TM gap above band 3 of a centred rectangular photonic crystal of round rods, with plane group cm

Light in the plane of an infinite crystal obeys −∇²E = (2πν)² εE, for the field perpendicular to the plane, where ν is 1 over the vacuum wavelength. The cell is spanned by perpendicular vectors of lengths 1 and 1.25, with the extra translation (1/2, 1/2). With centres in fractional coordinates, ε = 12 in discs of radius 0.12 centred at (0.2, 3/4) and (0.3, 1/4); ε = 12 in a disc of radius 0.08 centred at (0, 0); and ε = 1 elsewhere. Bound max ν₃(k) and min ν₄(k) over the Brillouin zone.

Bounds, including that on |k|, are rounded outwards (lower ones down, upper ones up). So are the percentages that bound gap/midgap, which come from the printed bounds on ν.

Wave vectors are listed in the reciprocal basis, so exp(2πi G·r) is periodic for integers G = (h, j) with h + j even, and |G|² = h² + 0.64j². The discs fill f = 4×π×0.12²/1.25 ≈ 0.14476 and 2×π×0.08²/1.25 ≈ 0.03217 of the cell. So ε has mean 2.946 and Fourier coefficients 11 × Σ f F S, where F = 2J₁(x)/x at x = 2π|G| × radius, and S is the mean of exp(−2πi G·r) over the centres. These are the first few, with each entry calculated from unrounded values:

G | G² | x | F | S | coefficient
(1, 1) | 1.64 | 0.97, 0.64 | 0.888, 0.949 | 0.309i, 1 | 0.336 + 0.437i
(0, 2) | 2.56 | 1.21, 0.80 | 0.829, 0.921 | −1, 1 | −0.994
(2, 0) | 4 | 1.51, 1.01 | 0.741, 0.879 | −0.809, 1 | −0.644
(2, 2) | 6.56 | 1.93, 1.29 | 0.601, 0.807 | 0.809, 1 | 1.060
(1, 3) | 6.76 | 1.96, 1.31 | 0.591, 0.801 | −0.309i, 1 | 0.284 − 0.291i
(3, 1) | 9.64 | 2.34, 1.56 | 0.455, 0.725 | −0.809i, 1 | 0.257 − 0.586i
(0, 4) | 10.24 | 2.41, 1.61 | 0.429, 0.710 | 1, 1 | 0.934

Write [g] for a function's matrix in the kept plane waves. Ritz's method, with [ε], gives upper bounds. By Cauchy–Schwarz, multiplication by a positive g is at least the operator that is [1/g]⁻¹ on those waves and 0 on the rest. Apply that to g = c − ε, with a constant c > 12. The omitted waves then decouple and see ε = c. So replacing [ε] by c − [1/g]⁻¹ gives lower bounds, so long as each omitted wave has |k + G|² ≥ cν².

Symmetry and time reversal leave 1/4 of the zone, a quadrilateral with corners Γ = (0, 0), (0, 1), (41/50, 0) and (9/50, 1). There |k| ≤ 0.820, so c = (least omitted |G| − 0.820)²/0.88², rounded down, serves up to ν = 0.88. Where a coarse search puts the edges:

waves | next G² | c | ν₃ at Γ | ν₄ at (0, 1) | time
17 | 9.64 | 6.74 | ≤ 0.654, no lower bound | ≤ 0.772, no lower bound | 6 ms
41 | 23.04 | 20.4 | [0.589, 0.627] | [0.689, 0.737] | 14 ms
131 | 66.56 | 69.5 | [0.6177, 0.6221] | [0.7231, 0.7284] | 95 ms
349 | 179.84 | 204 | [0.62088, 0.62167] | [0.72661, 0.72755] | 1.2 s

With 349 waves, the symmetry points and corners have:

k | vacuum ν² | ν₃ | ν₄
Γ | 0, 41/25 (×4) | [0.620, 0.622] | [0.808, 0.810]
(1/2, 1/2) | 0.41 (×2), 1.69 (×2) | [0.592, 0.593] | [0.813, 0.815]
(0, 1) | 16/25 (×2), 1 (×2) | [0.496, 0.498] | [0.726, 0.728]
(41/50, 0) | 0.67 (×3), 1.39 | [0.515, 0.516] | [0.741, 0.743]

The quadratic form is convex in k. So on a triangle, the top Ritz value in the centre's three lowest states is greatest at a corner, and bounds ν₃ from above. Five triangles give ν₃ ≤ 0.6743, as the two worst cells each keep the better bound that the same test gave on a larger cell, from which they were cut:

corners | its ν there | bound kept from a larger cell
Γ, (0, 1/2), (9/100, 1/2) | 0.6509, 0.5777, 0.5798 | –
Γ, (1/2, 1/2), (9/50, 1) | 0.6796, 0.6152, 0.5614 | 0.6743 on Γ, (41/50, 0), (9/50, 1)
Γ, (41/50, 0), (1/2, 1/2) | 0.6887, 0.5590, 0.6163 | 0.6743 on Γ, (41/50, 0), (9/50, 1)
(0, 1/2), (0, 1), (9/100, 1/2) | 0.5768, 0.5150, 0.5802 | –
(9/100, 1/2), (0, 1), (9/50, 1) | 0.5951, 0.5029, 0.5213 | –

For ν₄, take the lower-bound form, replace it by its tangent in k at the centre, and add a large penalty, of rank three, on its own three lowest states there. The least eigenvalue is then at most ν₄², and concave in k, so it's least at a corner. Five triangles give ν₄ ≥ 0.6876:

corners | its ν there
Γ, (0, 1), (9/50, 1) | 0.7281, 0.6876, 0.6946
Γ, (41/100, 0), (1/2, 1/2) | 0.7675, 0.8008, 0.7690
Γ, (1/2, 1/2), (9/100, 1/2) | 0.7711, 0.7714, 0.7761
(9/100, 1/2), (1/2, 1/2), (9/50, 1) | 0.7646, 0.7856, 0.7059
(41/100, 0), (41/50, 0), (1/2, 1/2) | 0.7972, 0.7099, 0.7805

Now bisect the worst cell repeatedly, each half keeping its parent's bound if that is better.

triangles | max ν₃ ≤ | min ν₄ ≥ | gap/midgap ≥ | time
2 + 2 | 0.7070 | 0.5907 | not proved | 0.7 s
5 + 5 | 0.6743 | 0.6876 | 1.9% | 2.1 s
20 + 20 | 0.6260 | 0.7227 | 14.3% | 12 s
80 + 80 | 0.6217 | 0.7266 | 15.5% | 45 s

So 0.6217 < ν < 0.7266 has no TM mode. Conversely ν₃ ≥ 0.62088 at Γ and ν₄ ≤ 0.72755 at (0, 1), which encloses both edges and limits the ratio to 15.9%. Before rounding, the cutoff's uncertainty in those two levels makes up nearly all of the enclosures' combined width. Those two Ritz states hold 91% and 57% of their electric energy where ε = 12.

TE modes fill this gap: band 2 runs from below 0.564 at (1/2, 1/2) to above 0.838 at Γ.

With 143 waves and other sizes:

radius | max ν₃ | min ν₄
0.105, 0.065 | [0.683, 0.691] | [0.786, 0.793]
0.115, 0.075 | [0.636, 0.643] | [0.742, 0.750]
0.125, 0.085 | [0.597, 0.604] | [0.699, 0.707]
0.135, 0.095 | [0.566, 0.572] | [0.658, 0.666]

Raising ε anywhere lowers every frequency, so 0.643 < ν < 0.699 stays free of TM modes even if each radius errs independently by up to 0.005.